Excited levels of the soft-core Coulomb potential, bounded by tangent power laws

In the continuum in three dimensions, H = −½∇² + V(r) in atomic units, with V(r) = −1/√(r² + 900). A level (n,ℓ) has n radial nodes and angular momentum ℓ. Bound (0,5), (1,4), (2,2), (3,1), (2,3), (0,8), (2,8), (8,1) and (0,20), with errors relative to each level's binding energy.

Bounds are rounded outwards (lower ones down, upper ones up). Errors and gaps come from the printed numbers.

Here V′ = r/(900 + r²)^(3/2) is positive, and V″ = −2(r² − 450)/(900 + r²)^(5/2). If V is a convex function of h(r), each tangent c + a h lies below V and bounds every level from below, by min–max. Concavity gives upper bounds. Any contact radius t is valid. The tables round the best t, and give the tangent's a and c, the level in the potential a h, and the bound that results. Errors are measured from the middle of the node count's intervals, in the last table.

For h = −1/r, rV″ + 2V′ = 2700r/(900 + r²)^(5/2) is positive, so V is convex in h. Then a = t³/(900 + t²)^(3/2) and c = −900/(900 + t²)^(3/2). The Coulomb levels give E ≥ c − 0.5a²/N², with N = n + ℓ + 1. This is best where t³V′ = t⁴/(900 + t²)^(3/2) equals N².
level | N | t | a | c | level of a h | lower | error
(0,5) | 6 | 54 | 0.66799 | −0.003818 | −0.006197 | −0.01002 | 3.3%
(1,4) | 6 | 54 | 0.66799 | −0.003818 | −0.006197 | −0.01002 | 11%
(2,2) | 5 | 44 | 0.5640 | −0.005959 | −0.006362 | −0.01233 | 26%
(3,1) | 5 | 44 | 0.5640 | −0.005959 | −0.006362 | −0.01233 | 40%
(2,3) | 6 | 54 | 0.66799 | −0.003818 | −0.006197 | −0.01002 | 20%
(0,8) | 9 | 94 | 0.86459 | −0.0009369 | −0.0046143 | −0.005552 | 1.3%
(2,8) | 11 | 131 | 0.9262 | −0.000371 | −0.003545 | −0.00392 | 4.3%
(8,1) | 10 | 111 | 0.89965 | −0.000592 | −0.004047 | −0.00464 | 42%
(0,20) | 21 | 440 | 0.9930672 | −0.000010492 | −0.001118121 | −0.00112862 | 0.035%

For h = r², rV″ − V′ = −3r³/(900 + r²)^(5/2) is negative, so V is concave in h. Then a = 0.5/(900 + t²)^(3/2) and c = −1.5(600 + t²)/(900 + t²)^(3/2). The oscillator gives E ≤ c + M√(0.5a), with M = 4n + 2ℓ + 3. This is best where t³V′ = t⁴/(900 + t²)^(3/2) equals 0.25M².
level | M | t | a | c | level of a h | upper | error
(0,5) | 13 | 59 | 1.7243×10⁻⁶ | −0.021110 | 0.012071 | −0.00903 | 6.9%
(1,4) | 15 | 72 | 1.0536×10⁻⁶ | −0.018283 | 0.010887 | −0.00739 | 18%
(2,2) | 15 | 72 | 1.0536×10⁻⁶ | −0.018283 | 0.010887 | −0.00739 | 25%
(3,1) | 17 | 86 | 6.617×10⁻⁷ | −0.015873 | 0.009778 | −0.00609 | 31%
(2,3) | 17 | 86 | 6.617×10⁻⁷ | −0.015873 | 0.009778 | −0.00609 | 27%
(0,8) | 19 | 102 | 4.1603×10⁻⁷ | −0.013734 | 0.008666 | −0.00506 | 7.7%
(2,8) | 27 | 189 | 7.135×10⁻⁸ | −0.007774 | 0.005100 | −0.00267 | 29%
(8,1) | 37 | 350 | 1.15345×10⁻⁸ | −0.0042597 | 0.0028099 | −0.00144 | 56%
(0,20) | 43 | 470 | 4.7866×10⁻⁹ | −0.0031807 | 0.0021036 | −0.001077 | 4.5%

A validated node count gives the true levels. They are shown with the gap between the best bounds above, the uncertified mean radius, and the local power 1 + rV″/V′ there:
level | E between | envelope gap | ⟨r⟩ | power
(0,5) | −0.009699 and −0.009698 | 10% | 58.9 | −0.38
(1,4) | −0.009033 and −0.009032 | 29% | 68.8 | −0.52
(2,2) | −0.009808 and −0.009807 | 50% | 67.5 | −0.51
(3,1) | −0.008838 and −0.008837 | 71% | 77.7 | −0.61
(2,3) | −0.008346 and −0.008345 | 47% | 79.0 | −0.62
(0,8) | −0.0054810 and −0.0054809 | 9.0% | 99.8 | −0.75
(2,8) | −0.003759 and −0.003758 | 33% | 163 | −0.90
(8,1) | −0.003273 and −0.003272 | 98% | 224 | −0.95
(0,20) | −0.001128230 and −0.001128229 | 4.6% | 455 | −0.99

Of the eight steps between these levels in order of energy, the envelopes prove (2,3) < (0,8), (0,8) < (2,8) and (8,1) < (0,20). Convexity in −1/r itself (Baumgartner–Grosse–Martin) puts (1,4) above (0,5), (2,3) above (1,4) and (3,1) above (2,2), in fact by 0.00067, 0.00069 and 0.00097. Concavity in r² puts (2,2) below (1,4) and (3,1) below (2,3), in fact by 0.00078 and 0.00049.